A waveguide of width 4 with two bulges

x | 0 | 2 | 3 | 7 | 9 | 11 | 15 | 17 | 20 | 23
ceiling | 4 | 1 | 2 | 2 | 1 | 3 | 2 | 0 | 1 | −2
floor | 0 | −1 | −3 | −2 | −2 | −1 | −2 | −3 | −5 | −6

Two hard walls run straight between these heights, and level beyond them. Bound the eigenvalues λₙ of −∇² below the continuum.

Bounds are rounded outwards (lower ones down, upper ones up), and all levels with the potential V are rounded down. Gaps and percentages come from the printed numbers, and those over 300% keep two significant digits.

The continuum's edge is π²/16 = 0.6168503. A cross-section of width w costs at least V = π²/w², so the lowest level of −f″ + Vf is a lower bound. Trial states f(x) times the local transverse ground state instead see W = V + (π²(a² + ab + b²)/3 + (a − b)²/4)/w², where a and b are the floor's and ceiling's slopes. So every level of −f″ + Wf is an upper bound (Born–Huang).

x | w | a, b | Ww²
0 to 2 | 4 to 2 | −1/2, −3/2 | 25π²/12 + 1/4 = 20.81
2 to 3 | 2 to 5 | −2, 1 | 2π² + 9/4 = 21.99
3 to 7 | 5 to 4 | 1/4, 0 | 49π²/48 + 1/64 = 10.09
7 to 9 | 4 to 3 | 0, −1/2 | 13π²/12 + 1/16 = 10.75
9 to 11 | 3 to 4 | 1/2, 1 | 19π²/12 + 1/16 = 15.69
11 to 15 | 4 | −1/4, −1/4 | 17π²/16 = 10.49
15 to 17 | 4 to 3 | −1/2, −1 | 19π²/12 + 1/16 = 15.69
17 to 20 | 3 to 6 | −2/3, 1/3 | 10π²/9 + 1/4 = 11.22
20 to 23 | 6 to 4 | −1/3, −1 | 40π²/27 + 1/9 = 14.73

At the energy edge − κ², the solution that decays on the left starts with f′/f = κ. By Sturm, a level lies lower exactly if f has a node or ends with f′/f < −κ. In unit steps, integrate with each step's least V at κ = 0.41, and with its largest W at κ = 0. The integration carries unrounded values.

to x | w there | least V | f′/f | largest W | f′/f
1 | 3 | 0.617 | 0.410 | 2.312 | 1.123
2 | 2 | 1.097 | 0.707 | 5.203 | 2.123
3 | 5 | 0.395 | 0.379 | 5.497 | 2.208
4 | 19/4 | 0.395 | 0.234 | 0.447 | 0.607
5 | 9/2 | 0.437 | 0.180 | 0.498 | 0.296
6 | 17/4 | 0.487 | 0.185 | 0.559 | 0.182
7 | 4 | 0.546 | 0.237 | 0.631 | 0.166
8 | 7/2 | 0.617 | 0.324 | 0.878 | 0.352
9 | 3 | 0.806 | 0.499 | 1.195 | 0.648
10 | 7/2 | 0.806 | 0.566 | 1.743 | 1.002
11 | 4 | 0.617 | 0.472 | 1.281 | 0.848
12 | 4 | 0.617 | 0.436 | 0.655 | 0.482
13 | 4 | 0.617 | 0.421 | 0.655 | 0.353
14 | 4 | 0.617 | 0.415 | 0.655 | 0.290
15 | 4 | 0.617 | 0.412 | 0.655 | 0.255
16 | 7/2 | 0.617 | 0.411 | 1.281 | 0.663
17 | 3 | 0.806 | 0.534 | 1.743 | 1.004
18 | 4 | 0.617 | 0.460 | 1.246 | 0.832
19 | 5 | 0.395 | 0.276 | 0.701 | 0.505
20 | 6 | 0.274 | 0.070 | 0.449 | 0.213
21 | 16/3 | 0.274 | −0.108 | 0.518 | 0.091
22 | 14/3 | 0.347 | −0.240 | 0.677 | 0.137
23 | 4 | 0.453 | −0.309 | 0.921 | 0.368

The first ends above −0.41 with no node, so no level is below 0.4487. The second fails to show binding. These and finer steps give these levels, where with V only the first is a bound:

step | levels with V | with W
1 | 0.4566, 0.5747 | unbound
1/4 | 0.4952 | unbound
1/32 | 0.5077 | unbound

Cutting off a lead 1.5 widths down with a Robin wall of coefficient κ leaves a tail that costs at least its threshold minus κ². So λₙ is at least the smaller of that and the cut region's n-th level, which finite elements bound by Lehmann–Goerisch. The same functions, with tails that decay at the rate κ, give upper bounds. Binding is the edge minus the upper bound.

n | κ | lower | upper | binding/edge | gap/binding
1 | 0.1139 | 0.603861 | 0.603867 | 2.10% | 0.046%

Neumann cuts at x = 0 and 23 leave level 2 at or above 0.7060, so exactly one level lies below the edge. Of the binding energy of λ₁, in steps of 1/32, V gives 840%, and W gives nothing.